Density-matrix bounds for singlet BeO as the orbital space grows

The bond length is set to 1.34 Å. H(M) is the Coulomb Hamiltonian of 8 electrons in the 4 highest filled orbitals of restricted Hartree–Fock/cc-pVDZ and the first M − 4 of their MP2 natural virtual orbitals, with 2 inner orbitals (2 a₁) kept full. This finite model is defined by its integrals in double precision, and its lower bounds say nothing about the continuum.

Orbitals (C2v labels; main atomic weights; outer means beyond the valence shells):
1 (a₁): O 2sσ
2 (a₁): O 2pσ
3 (b₁), 4 (b₂): O 2pπ
5 (b₁), 6 (b₂): π*; Be 2p 74%, O 2p 11%, non-valence 15%
7 (a₁): partly outer σ
8 (a₁): partly outer O sσ
9 (b₁), 10 (b₂): outer O dπ
11 (a₁): outer O dσ

E(M) is its lowest singlet eigenvalue, in millihartree (mEh) from the Hartree–Fock determinant Φ, at −89.4101 hartree. How tight are the lower bounds at M = 6, 7, 8, 10 and 11, and does a bound for one space hold in the next?

Energy bounds are rounded outwards (lower ones down, upper ones up), and the tabulated MP2, CCSD and CCSD(T) energies towards E. The gaps and percentages that follow come from the printed numbers.

⟨H⟩ is linear in the one- and two-electron density matrices (the moments), so its minimum under conditions that every state obeys is a lower bound, here certified in interval arithmetic. The minimizing moments are called the optimum. With annihilators a, occupations n = a†a and their total N, ⟨B†B⟩ ≥ 0 for any linear combination B of monomials aa (D), a†a† (Q) or a†a (G). For aaa (T1) or a†aa (T2), the three-electron terms cancel in ⟨B†B + BB†⟩ ≥ 0. The moments are spin-invariant, and obey the sum rules ⟨X(N − 8)⟩ = ⟨XS_z⟩ = 0 for X = 1 or a†a.

The MP2 occupations of orbitals 5 to 11 are 0.053, 0.053, 0.035, 0.013, 0.0047, 0.0047, 0.0041. Full CI gives the trial states Ψ, which are numerically exact.
M | determinants | totally symmetric singlet functions | distinct moments | E ≤
6 | C(6,4)² = 225 | 33 | 120 | −71.245
7 | C(7,4)² = 1,225 | 142 | 209 | −120.213
8 | C(8,4)² = 4,900 | 492 | 352 | −151.362
10 | C(10,4)² = 44,100 | 3,588 | 755 | −169.675
11 | C(11,4)² = 108,900 | 8,412 | 1,111 | −185.806

Lower bounds, each with its gap over the correlation energy −E(M) and its seconds:
M | DQ | DQG | DQG+T1 | DQG+T1+T2
6 | −252.3 (254%, 0.03) | −73.125 (2.6%, 0.05) | −72.785 (2.2%, 0.09) | −71.759 (0.72%, 0.3)
7 | −735 (511%, 0.05) | −124.52 (3.6%, 0.1) | −123.55 (2.8%, 0.2) | −120.856 (0.53%, 0.7)
8 | −1120 (640%, 0.06) | −161.84 (6.9%, 0.1) | −156.96 (3.7%, 0.2) | −152.142 (0.52%, 1.5)
10 | −1290 (660%, 0.2) | −194.4 (15%, 0.4) | −185.03 (9.0%, 1.0) | −170.635 (0.57%, 8.7)
11 | −1430 (670%, 0.6) | −212.9 (15%, 0.9) | −205.02 (10%, 2.2) | −186.851 (0.56%, 25)

At M = 6 (moments are uncertified), the DQG optimum violates T1, for example on orbitals 4 [O 2pπ] and 5, 6 [π*]. Take B₁ = a₆↑a₅↑a₄↓ and B₂ = a₆↑a₅↓a₄↑ (braces are anticommutators).
rounded mean of | Ψ | DQG
{B₁†, B₁} = n₄↓n₅↑n₆↑ + (1−n₄↓)(1−n₅↑)(1−n₆↑) = 1 − n₄↓ − n₅↑ − n₆↑ + n₄↓n₅↑ + n₄↓n₆↑ + n₅↑n₆↑ | 0.00677 | 0.00668
{B₂†, B₂} = n₄↑n₅↓n₆↑ + (1−n₄↑)(1−n₅↓)(1−n₆↑) | 0.00078 | 0.00110
{B₁†, B₂} = [n₆↑ + (1−n₆↑)]a†₄↓a†₅↑a₅↓a₄↑ = a†₄↓a†₅↑a₅↓a₄↑ | 0.00224 | 0.00298
In the last column the cross term's size exceeds the Cauchy–Schwarz limit √(0.00668×0.00110) = 0.00271. For B = B₁ − 2B₂, ⟨B†B + BB†⟩ = 0.00668 + 4×0.00110 − 4×0.00298 = −0.00084, against 0.00093 in Ψ. Alone, this 2×2 block gives E ≥ −73.123, closing 0.1% of the gap.

At M = 6, the DQG optimum violates T2, for example on orbitals 3, 4 [O 2pπ] and 6 [π*]. Take B₁ = a†₃↓a₆↓a₄↑ and B₂ = a†₃↑a₆↑a₄↑.
rounded mean of | Ψ | DQG
{B₁†, B₁} = (1−n₃↓)n₄↑n₆↓ + n₃↓(1−n₄↑)(1−n₆↓) = n₃↓ − n₃↓n₄↑ − n₃↓n₆↓ + n₄↑n₆↓ | 0.0070 | 0.0064
{B₂†, B₂} = (1−n₃↑)n₄↑n₆↑ + n₃↑(1−n₄↑)(1−n₆↑) | 0.0010 | 0.0009
{B₁†, B₂} = −[n₄↑ + (1−n₄↑)]a†₃↑a†₆↓a₆↑a₃↓ = −a†₃↑a†₆↓a₆↑a₃↓ | −0.0022 | −0.0030
In the last column the cross term's size exceeds the Cauchy–Schwarz limit √(0.0064×0.0009) = 0.0024. For B = B₁ + 2B₂, ⟨B†B + BB†⟩ = 0.0064 + 4×0.0009 − 4×0.0030 = −0.0020, against 0.0022 in Ψ. Alone, this 2×2 block gives E ≥ −73.107, closing 1.0% of the gap.

At M = 7, the DQG optimum violates T1, for example on orbitals 2 [O 2pσ], 3 [O 2pπ] and 5 [π*]. Take B₁ = a₅↑a₂↓a₂↑ and B₂ = a₅↑a₃↓a₃↑.
rounded mean of | Ψ | DQG
{B₁†, B₁} = n₂↑n₂↓n₅↑ + (1−n₂↑)(1−n₂↓)(1−n₅↑) = 1 − n₂↑ − n₂↓ − n₅↑ + n₂↑n₂↓ + n₂↑n₅↑ + n₂↓n₅↑ | 0.02163 | 0.02291
{B₂†, B₂} = n₃↑n₃↓n₅↑ + (1−n₃↑)(1−n₃↓)(1−n₅↑) | 0.00098 | 0.00028
{B₁†, B₂} = [n₅↑ + (1−n₅↑)]a†₂↑a†₂↓a₃↓a₃↑ = a†₂↑a†₂↓a₃↓a₃↑ | 0.00277 | 0.00334
In the last column the cross term's size exceeds the Cauchy–Schwarz limit √(0.02291×0.00028) = 0.00253. For B = B₁ − 5B₂, ⟨B†B + BB†⟩ = 0.02291 + 25×0.00028 − 10×0.00334 = −0.00349, against 0.01843 in Ψ. Alone, this 2×2 block gains next to nothing.

At M = 7, the DQG optimum violates T2, for example on orbitals 1 [O 2sσ], 2 [O 2pσ], 3, 4 [O 2pπ], 6 [π*] and 7 [partly outer σ]. Take B₁ = a†₃↓a₇↑a₁↑, B₂ = a†₃↓a₇↑a₂↑ and B₃ = a†₃↓a₆↑a₄↑.
rounded mean of | Ψ | DQG
{B₁†, B₁} = n₁↑(1−n₃↓)n₇↑ + (1−n₁↑)n₃↓(1−n₇↑) = n₃↓ − n₁↑n₃↓ + n₁↑n₇↑ − n₃↓n₇↑ | 0.00422 | 0.00447
{B₂†, B₂} = n₂↑(1−n₃↓)n₇↑ + (1−n₂↑)n₃↓(1−n₇↑) | 0.00155 | 0.00134
{B₃†, B₃} = (1−n₃↓)n₄↑n₆↑ + n₃↓(1−n₄↑)(1−n₆↑) | 0.00080 | 0.00033
{B₁†, B₂} = [(1−n₃↓)n₇↑ − n₃↓(1−n₇↑)]a†₁↑a₂↑ = −(n₃↓ − n₇↑)a†₁↑a₂↑ | −0.00122 | −0.00136
{B₁†, B₃} = [(1−n₃↓) + n₃↓]a†₁↑a†₇↑a₆↑a₄↑ = a†₁↑a†₇↑a₆↑a₄↑ | 0.00020 | 0.00039
{B₂†, B₃} = [(1−n₃↓) + n₃↓]a†₂↑a†₇↑a₆↑a₄↑ = a†₂↑a†₇↑a₆↑a₄↑ | 0.00051 | 0.00066
For B = B₁ + 2B₂ − 3B₃, the last column gives ⟨B†B + BB†⟩ = 0.00447 + 4×0.00134 + 9×0.00033 − 4×0.00136 − 6×0.00039 − 12×0.00066 = −0.00290, against 0.00542 in Ψ. Alone, this 3×3 block gains next to nothing.

The best bounds enclose the fall in E at each step. The last two columns name the first trial state that lies below the smaller space's lower bound.
step | at least | at most | undercuts DQG | undercuts DQ
6 → 7 | −71.759 − (−120.213) = 48.454 | −71.245 − (−120.856) = 49.611 | M = 7 | none here
7 → 8 | −120.856 − (−151.362) = 30.506 | −120.213 − (−152.142) = 31.929 | M = 8 | none here
8 → 10 | −152.142 − (−169.675) = 17.533 | −151.362 − (−170.635) = 19.273 | M = 10 | none here
10 → 11 | −170.635 − (−185.806) = 15.171 | −169.675 − (−186.851) = 17.176 | none here | none here
So a bound does not carry over: the best one for M = 6, 7, 8 or 10 is provably false in the next space.

Floating-point approximations, and the side of E(M) on which the bounds put them:
M | MP2 | CCSD | CCSD(T)
6 | −63.5 above | −70.21 above | −70.81 above
7 | −124.9 below | −118.0 above | −119.08 above
8 | −160.9 below | −148.8 above | −149.91 above
10 | −176.9 below | −166.5 above | −168.18 above
11 | −192.8 below | −182.4 above | −184.29 above
With all 22 virtual orbitals, MP2 gives −243.7.